A rotor, row by row in Fourier space

(a) A particle on a ring has H = (p − 1/3)² + V on 2π-periodic functions, with p = −i d/dθ and V = −4 cos θ − cos 3θ. Enclose its lowest energy E₀.
(b) As in (a), with V = −10 cos θ − cos 3θ.

Bounds are rounded outwards (lower ones down, upper ones up). Gaps and percentages come from the rounded numbers as printed.

(a) On e^(inθ), H has the diagonal dₙ = (n − 1/3)², with −2 at distance 1 and −1/2 at distance 3. For weights wₙ > 0, 2|ab| ≤ ta² + b²/t with t = wₘ/wₙ on each link shows that H ≥ E if (dₙ − E)wₙ ≥ Σ|Hₙₘ|wₘ, summed over m ≠ n, in every row. Start from w = 1 and raise the weights to the least integers that work.

For E = −10/3 the weights are 2, 5, 8, 7, 4, 2 at n = −2, …, 3:
  n = −2: (79/9)·2 = 158/9 ≥ 2(1 + 5) + (1/2)(1 + 7) = 16
  n = −1: (46/9)·5 = 230/9 ≥ 2(2 + 8) + (1/2)(1 + 4) = 45/2
  n = 0: (31/9)·8 = 248/9 ≥ 2(5 + 7) + (1/2)(1 + 2) = 51/2
  n = 1: (34/9)·7 = 238/9 ≥ 2(8 + 4) + (1/2)(2 + 1) = 51/2
  n = 2: (55/9)·4 = 220/9 ≥ 2(7 + 2) + (1/2)(5 + 1) = 21
  n = 3: (94/9)·2 = 188/9 ≥ 2(4 + 1) + (1/2)(8 + 1) = 29/2
Further out w = 1, the left side is at least 130/9 and the right at most 21/2. So E₀ ≥ −10/3 > −3.334.

For E = −47/16 the weights are 3, 8, 21, 37, 33, 16, 6, 2 at n = −3, …, 4:
  n = −3: (2023/144)·3 = 2023/48 ≥ 2(1 + 8) + (1/2)(1 + 37) = 37
  n = −2: (1207/144)·8 = 1207/18 ≥ 2(3 + 21) + (1/2)(1 + 33) = 65
  n = −1: (679/144)·21 = 4753/48 ≥ 2(8 + 37) + (1/2)(1 + 16) = 197/2
  n = 0: (439/144)·37 = 16243/144 ≥ 2(21 + 33) + (1/2)(3 + 6) = 225/2
  n = 1: (487/144)·33 = 5357/48 ≥ 2(37 + 16) + (1/2)(8 + 2) = 111
  n = 2: (823/144)·16 = 823/9 ≥ 2(33 + 6) + (1/2)(21 + 1) = 89
  n = 3: (1447/144)·6 = 1447/24 ≥ 2(16 + 2) + (1/2)(37 + 1) = 55
  n = 4: (2359/144)·2 = 2359/72 ≥ 2(6 + 1) + (1/2)(33 + 1) = 31
Further out w = 1, the left side is at least 3127/144 and the right at most 19. So E₀ ≥ −47/16 > −2.938.

The amplitudes 1, 3, 8, 14, 12, 6, 2, 1 from n = −3 give E₀ ≤ [100/9 + 49 + 1024/9 + 196/9 + 64 + 100 + 256/9 + 121/9 − 4(3 + 24 + 112 + 168 + 72 + 12 + 2) − (14 + 36 + 48 + 28 + 12)]/(1 + 9 + 64 + 196 + 144 + 36 + 4 + 1) = −11776/4095 < −2.875.

So −2.938 ≤ E₀ ≤ −2.875, a gap of 3.0% of the zero-point energy (2.11). Numerically (uncertified) E₀ ≈ −2.8897. On the same scale the lower bounds −3.334 and −2.938 miss it by 21% and 2.3%, and the upper by 0.70%.

(b) On e^(inθ), H has the diagonal dₙ = (n − 1/3)², with −5 at distance 1 and −1/2 at distance 3.

For E = −17/2 the weights are 3, 6, 11, 15, 14, 9, 5, 2 at n = −3, …, 4:
  n = −3: (353/18)·3 = 353/6 ≥ 5(1 + 6) + (1/2)(1 + 15) = 43
  n = −2: (251/18)·6 = 251/3 ≥ 5(3 + 11) + (1/2)(1 + 14) = 155/2
  n = −1: (185/18)·11 = 2035/18 ≥ 5(6 + 15) + (1/2)(1 + 9) = 110
  n = 0: (155/18)·15 = 775/6 ≥ 5(11 + 14) + (1/2)(3 + 5) = 129
  n = 1: (161/18)·14 = 1127/9 ≥ 5(15 + 9) + (1/2)(6 + 2) = 124
  n = 2: (203/18)·9 = 203/2 ≥ 5(14 + 5) + (1/2)(11 + 1) = 101
  n = 3: (281/18)·5 = 1405/18 ≥ 5(9 + 2) + (1/2)(15 + 1) = 63
  n = 4: (395/18)·2 = 395/9 ≥ 5(5 + 1) + (1/2)(14 + 1) = 75/2
Further out w = 1, the left side is at least 491/18 and the right at most 26. So E₀ ≥ −17/2 = −8.5.

For E = −83/10 the weights are 2, 6, 15, 31, 44, 41, 25, 11, 4, 2 at n = −4, …, 5:
  n = −4: (2437/90)·2 = 2437/45 ≥ 5(1 + 6) + (1/2)(1 + 31) = 51
  n = −3: (1747/90)·6 = 1747/15 ≥ 5(2 + 15) + (1/2)(1 + 44) = 215/2
  n = −2: (1237/90)·15 = 1237/6 ≥ 5(6 + 31) + (1/2)(1 + 41) = 206
  n = −1: (907/90)·31 = 28117/90 ≥ 5(15 + 44) + (1/2)(2 + 25) = 617/2
  n = 0: (757/90)·44 = 16654/45 ≥ 5(31 + 41) + (1/2)(6 + 11) = 737/2
  n = 1: (787/90)·41 = 32267/90 ≥ 5(44 + 25) + (1/2)(15 + 4) = 709/2
  n = 2: (997/90)·25 = 4985/18 ≥ 5(41 + 11) + (1/2)(31 + 2) = 553/2
  n = 3: (1387/90)·11 = 15257/90 ≥ 5(25 + 4) + (1/2)(44 + 1) = 335/2
  n = 4: (1957/90)·4 = 3914/45 ≥ 5(11 + 2) + (1/2)(41 + 1) = 86
  n = 5: (2707/90)·2 = 2707/45 ≥ 5(4 + 1) + (1/2)(25 + 1) = 38
Further out w = 1, the left side is at least 3307/90 and the right at most 23. So E₀ ≥ −83/10 = −8.3.

The amplitudes 1, 2, 5, 10, 14, 13, 8, 3, 1 from n = −4 give E₀ ≤ [169/9 + 400/9 + 1225/9 + 1600/9 + 196/9 + 676/9 + 1600/9 + 64 + 121/9 − 10(2 + 10 + 50 + 140 + 182 + 104 + 24 + 3) − (10 + 28 + 65 + 80 + 42 + 13)]/(1 + 4 + 25 + 100 + 196 + 169 + 64 + 9 + 1) = −41929/5121 < −8.187.

So −8.300 ≤ E₀ ≤ −8.187, a gap of 4.1% of the zero-point energy (2.79). Numerically (uncertified) E₀ ≈ −8.2121. On the same scale the lower bounds −8.500 and −8.300 miss it by 10% and 3.2%, and the upper by 0.90%.